H at 3 bohr from a dielectric, m = 1: a lower bound from the local energy, built term by term

An electron is kept in z > 0 by a hard wall, and is at distance b from a nucleus B of charge 1, fixed on the z axis at z = 3. Its distance from B's mirror image A is a. The medium behind the wall gives each charge an image of −0.2 times that charge. E is the lowest level with angular momentum 1 about the z axis. In atomic units, without the constant Coulomb energy between A and B,
  H = −∇²/2 + V, with V = 1/(5a) − 1/b − 1/(20z).
A large variational calculation gives E ≈ −0.091653 (computed), and the continuum for this symmetry starts at −0.00125. The task is to prove a lower bound without a basis set.

The configurations are 0 ≤ a − b ≤ 6 ≤ a + b. Let c = (a² + b² − 36)/(2ab), the cosine of the angle between the directions to A and B. Also z = (a² − b²)/12. The lowest state is unique and has no nodes beyond those that its symmetry forces, so it is χ times a function of a and b, where χ = x + iy. As ∇²χ = 0, ∇²(χf) = χΔf, where Δf = ∇²f + 2∇χ·∇f/χ. Then
  |∇a|² = 1, |∇b|² = 1, ∇a·∇b = c, Δa = 4/a, Δb = 4/b.

The local energy of φ = χ exp(−S) is
  W = Hφ/φ = V + ΔS/2 − |∇S|²/2.
For any state ψ of this form, integration by parts gives ⟨ψ|H − W|ψ⟩ = ∫|∇ψ − ψ∇φ/φ|²/2 ≥ 0, so E ≥ inf W (Barta's inequality). Here S must be finite inside the region. It may have cusps, but no kink across a surface, which would add a delta function to W. W is concave in the coefficients of S, so optimizing them is a convex problem with one constraint for each configuration, and only a few constraints are active. Adding a multiple of f to S changes W at the rate Δf/2 − ∇S·∇f. It can raise the best bound by at most its coefficient times the sum of these rates, weighted by the active constraints' Lagrange multipliers. Limits are for ε → 0⁺. Where W diverges, the constraint is that its leading coefficient is not negative, and the rates are those of that coefficient. The rates use the printed coefficients. Multipliers and optimized values are only computed. The multipliers add up to 1, apart from those where W diverges, and negligible ones are left out. “Proved” means that W ≥ the bound, with its denominators cleared, was verified rigorously for all configurations by Bernstein subdivision. Proved bounds are rounded down, and the gaps and their percentages come from the bounds and E as printed.

Start with S = αb + βa + γ ln(a² − b²), for which
  W = (10β + 1)/(5a) + (2α − 1)/b − 1/(20z) − 2γa²/(a² − b²)² − 2γb²/(a² − b²)² + 4γabc/(a² − b²)² − (β + 2γa/(a² − b²))²/2 − (α − 2γb/(a² − b²))²/2 − c(α − 2γb/(a² − b²))(β + 2γa/(a² − b²)).
With γ = −0.13, β = −0.001 and α = 0.5, E ≥ −0.136 is proved, which leaves a gap of 0.044 to the computed E.
At the optimum, the active constraints are:
  (1) a = 1/ε + 3 + 6.85ε, b = 1/ε + 3 − 6.85ε (far away): W → −α²/2 − αβ − β²/2 − 1800γ²/18769 − 1800γ/18769 − 3/137, multiplier 0.69
  (2) a = 4.15, b = 1.85 (between A and B): multiplier 0.31
  (3) a = 6 + ε, b = ε (at B): εW → 2α − 1, multiplier 0.1
Constraint (2) lies on a = 3 + 0.5ℓ, b = 3 − 0.5ℓ for some ℓ, where
  W = −γ(6 + ℓ)²/(72ℓ²) − γ(36 − ℓ²)/(36ℓ²) − γ(6 − ℓ)²/(72ℓ²) − 1/(10ℓ) + 2(10β + 1)/(5(6 + ℓ)) + 2(2α − 1)/(6 − ℓ) − (γ(6 + ℓ)/(6ℓ) + γ(6 − ℓ)/(6ℓ) − α + β)²/2.

Each new term comes from a scan of simple ones, with constants sized from the variational wave function. Every candidate in turn is added, with all the coefficients roughly optimized, and one is picked by how much of the gap it closes, with a penalty for a long Δf. The other candidates shown are sampled afterwards, favouring those that gain, but leaving out any that beat it or nearly tie. Pairs of the candidates shown are tried too, though some may be skipped. A pair is kept only if it looks clearly better than those tried that include the term picked and have no tiny coefficient. The search also tries dropping a term that it added earlier, or changing any constant in it. These tries are reported only when they are adopted.

Round 1. About 70 candidates are tried for a term δf, including these:
  f = ln(a + b), Δf = 4/(a(a + b)) + 4/(b(a + b)) − 2(1 + c)/(a + b)².
  f = ln(a² + b²), Δf = 12(12 + a² + b²)/(a² + b²)².
  f = ab/(a + b), Δf = −4(18ab − a⁴ − a³b − ab³ − b⁴)/(ab(a + b)³).
  f = b/(3 + a), Δf = 4/(b(3 + a)) − 4b/(a(3 + a)²) − 2c/(3 + a)² + 2b/(3 + a)³.
With all the coefficients optimized again:
  f | rates at (1), (2), (3) | weighted sum | best δ | bound
  ln(a + b) | 0, 0.26, 0.33 | 0.11 | 0.62 | −0.103
  ln(a² + b²) | 0, 0.60, 0 | 0.19 | 0.14 | −0.117
  ab/(a + b) | −0.25, 0.16, 2 | 0.077 | 0.026 | −0.134
  b/(3 + a) | 0, 0.050, 0.22 | 0.038 | 1.3 | −0.107
Keep ln(a + b), so that S = αb + βa + γ ln(a² − b²) + δ ln(a + b).
With δ = 0.6, γ = −0.5, β = 0.02 and α = 0.404, E ≥ −0.1032 is proved, which leaves a gap of 0.012.
At the optimum, the active constraints are:
  (1) a = 8.3, b = 6.7: multiplier 0.87
  (2) a = 7, b = 1 (on the axis): multiplier 0.13
Constraint (2) lies on a = 6 + b, where
  W = (2α − 1)/b − 1/(20(3 + b)) − 2γ(6 + b)²/(36 + 12b)² + 4γb(6 + b)/(36 + 12b)² − 2γb²/(36 + 12b)² + 2δ/(b(6 + 2b)) + 2δ/((6 + 2b)(6 + b)) − 2δ/(6 + 2b)² + (10β + 1)/(5(6 + b)) − (α + β + 2γ(6 + b)/(36 + 12b) − 2γb/(36 + 12b) + 2δ/(6 + 2b))²/2.

Round 2. About 70 candidates are tried for a term ηf, including these:
  f = ln(20 + a² − b²), Δf = −144/(20 + a² − b²)².
  f = 1/(50 + a² − b²), Δf = 288/(50 + a² − b²)³.
  f = (a − b)², Δf = 20 − 8a/b − 8b/a − 4c.
  f = ln(a), Δf = 3/a².
  f = (a − b)³, Δf = −12a²/b + 48a + 12b²/a − 48b − 12ac + 12bc.
  f = b²/a², Δf = 10/a² − 2b²/a⁴ − 8bc/a³.
With all the coefficients optimized again:
  f | rates at (1), (2) | weighted sum | best η | bound
  ln(20 + a² − b²) | 0.039, −0.095 | 0.022 | 0.33 | −0.0977
  1/(50 + a² − b²) | −0.00026, 0.00071 | −0.00013 | −77 | −0.0974
  (a − b)² | 1.4, −21 | −1.5 | −0.0077 | −0.0965
  ln(a) | −0.0047, −0.034 | −0.0085 | −0.22 | −0.1015
  (a − b)³ | 4.8, −190 | −21 | −0.00053 | −0.0975
  b²/a² | −0.037, 0.074 | −0.023 | −0.27 | −0.0998
Keep (a − b)², so that S = αb + βa + γ ln(a² − b²) + δ ln(a + b) + η(a − b)².
With η = −0.008, δ = 0.9, γ = −0.82, β = 0.14 and α = 0.27, E ≥ −0.0967 is proved, which leaves a gap of 0.0050.
At the optimum, the active constraints are:
  (1) a = 7.1, b = 2.7: multiplier 0.56
  (2) a = 11.8, b = 10.7: multiplier 0.44

Round 3. About 60 candidates are tried for a term ζf, including these:
  f = a/(5 + b), Δf = 4/(a(5 + b)) − 4a/(b(5 + b)²) − 2c/(5 + b)² + 2a/(5 + b)³.
  f = ln(20 + b), Δf = 4/(b(20 + b)) − 1/(20 + b)².
  f = ab/(5 + a + b), Δf = 4a/(b(5 + a + b)) + 4b/(a(5 + a + b)) + 2c/(5 + a + b) − 2a(3 + c)/(5 + a + b)² − 2b(3 + c)/(5 + a + b)² + 4ab(1 + c)/(5 + a + b)³.
  f = ln(200 + a² − b²), Δf = −144/(200 + a² − b²)².
  f = a²/(30 + a²), Δf = 60(150 + a²)/(30 + a²)³.
  f = ln(10 + b²), Δf = 10/(10 + b²) − 4b²/(10 + b²)².
One more from the sample is left out, because its weighted sum of rates is unreliable.
With all the coefficients optimized again:
  f | rates at (1), (2) | weighted sum | best ζ | bound
  a/(5 + b) | −0.015, 0.0080 | −0.0049 | −0.42 | −0.0951
  ln(20 + b) | 0.011, −0.011 | 0.0013 | 3.1 | −0.0947
  ab/(5 + a + b) | 0.0998, −0.107 | 0.0088 | 0.29 | −0.0955
  ln(200 + a² − b²) | −0.0020, 0.018 | 0.0068 | 0.55 | −0.0932
  a²/(30 + a²) | −0.0012, −0.0050 | −0.0029 | −0.63 | −0.0952
  ln(10 + b²) | 0.093, −0.061 | 0.025 | 0.044 | −0.0957
Keep ln(200 + a² − b²), so that S = αb + βa + γ ln(a² − b²) + δ ln(a + b) + η(a − b)² + ζ ln(200 + a² − b²).
With ζ = 0.55, η = −0.008, δ = 0.85, γ = −0.905, β = 0.134 and α = 0.2792, E ≥ −0.09325 is proved, which leaves a gap of 0.0016.
At the optimum, the active constraints are:
  (1) a = 8.9, b = 4.3: multiplier 0.803
  (2) a = 8.5, b = 7.4: multiplier 0.15
  (3) a = 4.8, b = 1.2 (between A and B): multiplier 0.04
  (4) a = 3.8, b = 2.2 (between A and B): multiplier 0.007

Round 4. About 50 candidates are tried for a term κf, including these:
  f = b²/(20 + b), Δf = 10/(20 + b) − 8b/(20 + b)² + 2b²/(20 + b)³.
  f = a/(5 + b).
  f = b²/a, Δf = 10/a − 2b²/a³ − 4bc/a².
  f = (a − b)⁶, Δf = 24(a − b)⁵/a − 24(a − b)⁵/b + 60(1 − c)(a − b)⁴.
  f = ln(20 + a² − b²).
  f = ln(50 + a² + b²), Δf = 4(286 + 3a² + 3b²)/(50 + a² + b²)².
  f = b(a − b)², Δf = 4a²/b − 20a − 8b²/a + 28b + 4ac − 8bc.
With all the coefficients optimized again:
  f | rates at (1), (2), (3), (4) | weighted sum | best κ | bound
  b²/(20 + b) | 0.035, −0.13, 0.14, −0.036 | 0.014 | 0.018 | −0.09300
  a/(5 + b) | −0.011, 0.028, 0.12, 0.31 | 0.0023 | 0.14 | −0.09299
  b²/a | 0.094, −0.60, 0.72, −0.40 | 0.011 | no gain (meaning under about 1% of what is left to gain)
  (a − b)⁶ | 1100, 16, 11000, 530 | 1300 | 0.00000022 | −0.09295
  ln(20 + a² − b²) | −0.0347, 0.133, 0.170, 0.443 | 0.0020 | 0.047 | −0.09314
  ln(50 + a² + b²) | −0.0116, −0.0182, 0.200, 0.203 | −0.0026 | −0.022 | −0.09316
  b(a − b)² | −4.4, 10, 4.4, 17 | −1.7 | −0.00039 | −0.09283
Keep b(a − b)², so that S = αb + βa + γ ln(a² − b²) + δ ln(a + b) + η(a − b)² + ζ ln(200 + a² − b²) + κb(a − b)².
With κ = −0.0004, ζ = 0.76, η = −0.008, δ = 0.86, γ = −0.926, β = 0.1381 and α = 0.2757, E ≥ −0.09287 is proved, which leaves a gap of 0.0012.
At the optimum, the active constraints are:
  (1) a = 8.7, b = 4.4: multiplier 0.84
  (2) a = 10.5, b = 9.3: multiplier 0.12
  (3) a = 3.65, b = 2.35 (between A and B): multiplier 0.02
  (4) a = 5.45, b = 0.55 (between A and B): multiplier 0.02

Round 5. Try other constants in the term ln(200 + a² − b²), written as ln(k + a² − b²):
  k = 30: −0.09345
  k = 100: −0.09305
  k = 500: −0.09270
  k = 1000: −0.09265
Keep k = 1000, so that S = αb + βa + γ ln(a² − b²) + δ ln(a + b) + η(a − b)² + ζ ln(1000 + a² − b²) + κb(a − b)².
With κ = −0.0005, ζ = 3.5, η = −0.009, δ = 0.88, γ = −0.936, β = 0.1457 and α = 0.265, E ≥ −0.09269 is proved, which leaves a gap of 0.0010.
At the optimum, the active constraints are:
  (1) a = 9.1, b = 4.9: multiplier 0.879
  (2) a = 6, b = 4.8: multiplier 0.09
  (3) a = 5.4, b = 0.6 (between A and B): multiplier 0.03
  (4) a = 3.65, b = 2.35 (between A and B): multiplier 0.001

Round 6. About 40 candidates are tried for a term νf, including these:
  f = ab/(50 + a + b), Δf = 4a/(b(50 + a + b)) + 4b/(a(50 + a + b)) + 2c/(50 + a + b) − 2a(3 + c)/(50 + a + b)² − 2b(3 + c)/(50 + a + b)² + 4ab(1 + c)/(50 + a + b)³.
  f = b²/a².
  f = ln(a² + b²).
  f = (a − b)²/(5 + (a − b)²), Δf = 10(180 − 133a² + 266ab − 133b² − a⁴ + 4a³b − 6a²b² + 4ab³ − b⁴)/(ab(5 + a² − 2ab + b²)³).
  f = (a − b)⁶.
With all the coefficients optimized again:
  f | rates at (1), (2), (3), (4) | weighted sum | best ν | bound
  ab/(50 + a + b) | −0.0040, 0.0083, 0.25, 0.020 | 0.0048 | 0.024 | −0.09257
  b²/a² | 0.0033, −0.17, 0.16, −0.37 | −0.0080 | −0.030 | −0.09253
  ln(a² + b²) | −0.031, 0.038, 0.49, 0.74 | −0.0084 | −0.0092 | −0.09259
  (a − b)²/(5 + (a − b)²) | −0.013, 0.28, −0.16, 0.82 | 0.0098 | 0.062 | −0.09218
  (a − b)⁶ | 1500, 51, 6000, 230 | 1500 | 0.00000025 | −0.09243
Keep (a − b)²/(5 + (a − b)²), so that S = αb + βa + γ ln(a² − b²) + δ ln(a + b) + η(a − b)² + ζ ln(1000 + a² − b²) + κb(a − b)² + ν(a − b)²/(5 + (a − b)²).
With ν = 0.06, κ = −0.0004, ζ = 3.14, η = −0.007, δ = 0.886, γ = −0.9387, β = 0.1251 and α = 0.2849, E ≥ −0.09219 is proved, which leaves a gap of 0.00054.
At the optimum, the active constraints are:
  (1) a = 9, b = 4.7: multiplier 0.85
  (2) a = 10.3, b = 9.6: multiplier 0.06
  (3) a = 6.2, b = 3.8: multiplier 0.05
  (4) a = 4.2, b = 1.8 (between A and B): multiplier 0.04
  (5) a = 6 + ε, b = ε (at B): εW → 2α + δ/3 − 24η + 72κ − 120ν/1681 − 1, multiplier 0.017

Round 7. About 35 candidates are tried for a term τf, including these:
  f = ln(50 + a² + b²).
  f = b²/(5 + b), Δf = 10/(5 + b) − 8b/(5 + b)² + 2b²/(5 + b)³.
  f = ln(100 + b²), Δf = 10/(100 + b²) − 4b²/(100 + b²)².
  f = 1/(a² + b²), Δf = −4(72 + a² + b²)/(a² + b²)³.
  f = b²/(20 + b).
  f = ab/(a + b).
With all the coefficients optimized again:
  f | rates at (1), (2), (3), (4), (5) | weighted sum | best τ | bound
  ln(50 + a² + b²) | −0.013, −0.030, 0.044, 0.20, 0 | −0.0027 | −0.031 | −0.09209
  b²/(5 + b) | 0.0136, −0.352, 0.000438, 0.153, 0 | −0.0034 | no gain
  ln(100 + b²) | 0.0038, −0.041, 0.0030, 0.015, 0 | 0.0015 | 0.052 | −0.09211
  1/(a² + b²) | 0.00060, 0.00030, −0.00020, −0.031, 0 | −0.00072 | −0.10 | −0.09214
  b²/(20 + b) | 0.020, −0.21, 0.014, 0.064, 0 | 0.0077 | 0.012 | −0.09208
  ab/(a + b) | −0.0324, −0.0985, −0.00705, 0.0399, 2 | 0.0018 | no gain
Keep b²/(20 + b), so that S = αb + βa + γ ln(a² − b²) + δ ln(a + b) + η(a − b)² + ζ ln(1000 + a² − b²) + κb(a − b)² + ν(a − b)²/(5 + (a − b)²) + τb²/(20 + b).
With τ = 0.012, ν = 0.06, κ = −0.0004, ζ = 3.4, η = −0.0073, δ = 0.908, γ = −0.945, β = 0.1236 and α = 0.2777, E ≥ −0.0921 is proved, which leaves a gap of 0.00045.

In all, S = 0.2777b + 0.1236a − 0.945 ln(a² − b²) + 0.908 ln(a + b) − 0.0073(a − b)² + 3.4 ln(1000 + a² − b²) − 0.0004b(a − b)² + 0.06(a − b)²/(5 + (a − b)²) + 0.012b²/(20 + b)
gives E ≥ −0.0921. The gap is 1.0% of the first one, and 0.49% of the binding energy. Optimized, all the terms give −0.09208, and leaving out one that was added earlier would give:
  without ln(a + b): −0.0985
  without (a − b)²: −0.0960
  without ln(1000 + a² − b²): −0.0940
  without b(a − b)²: −0.09301
  without (a − b)²/(5 + (a − b)²): −0.09259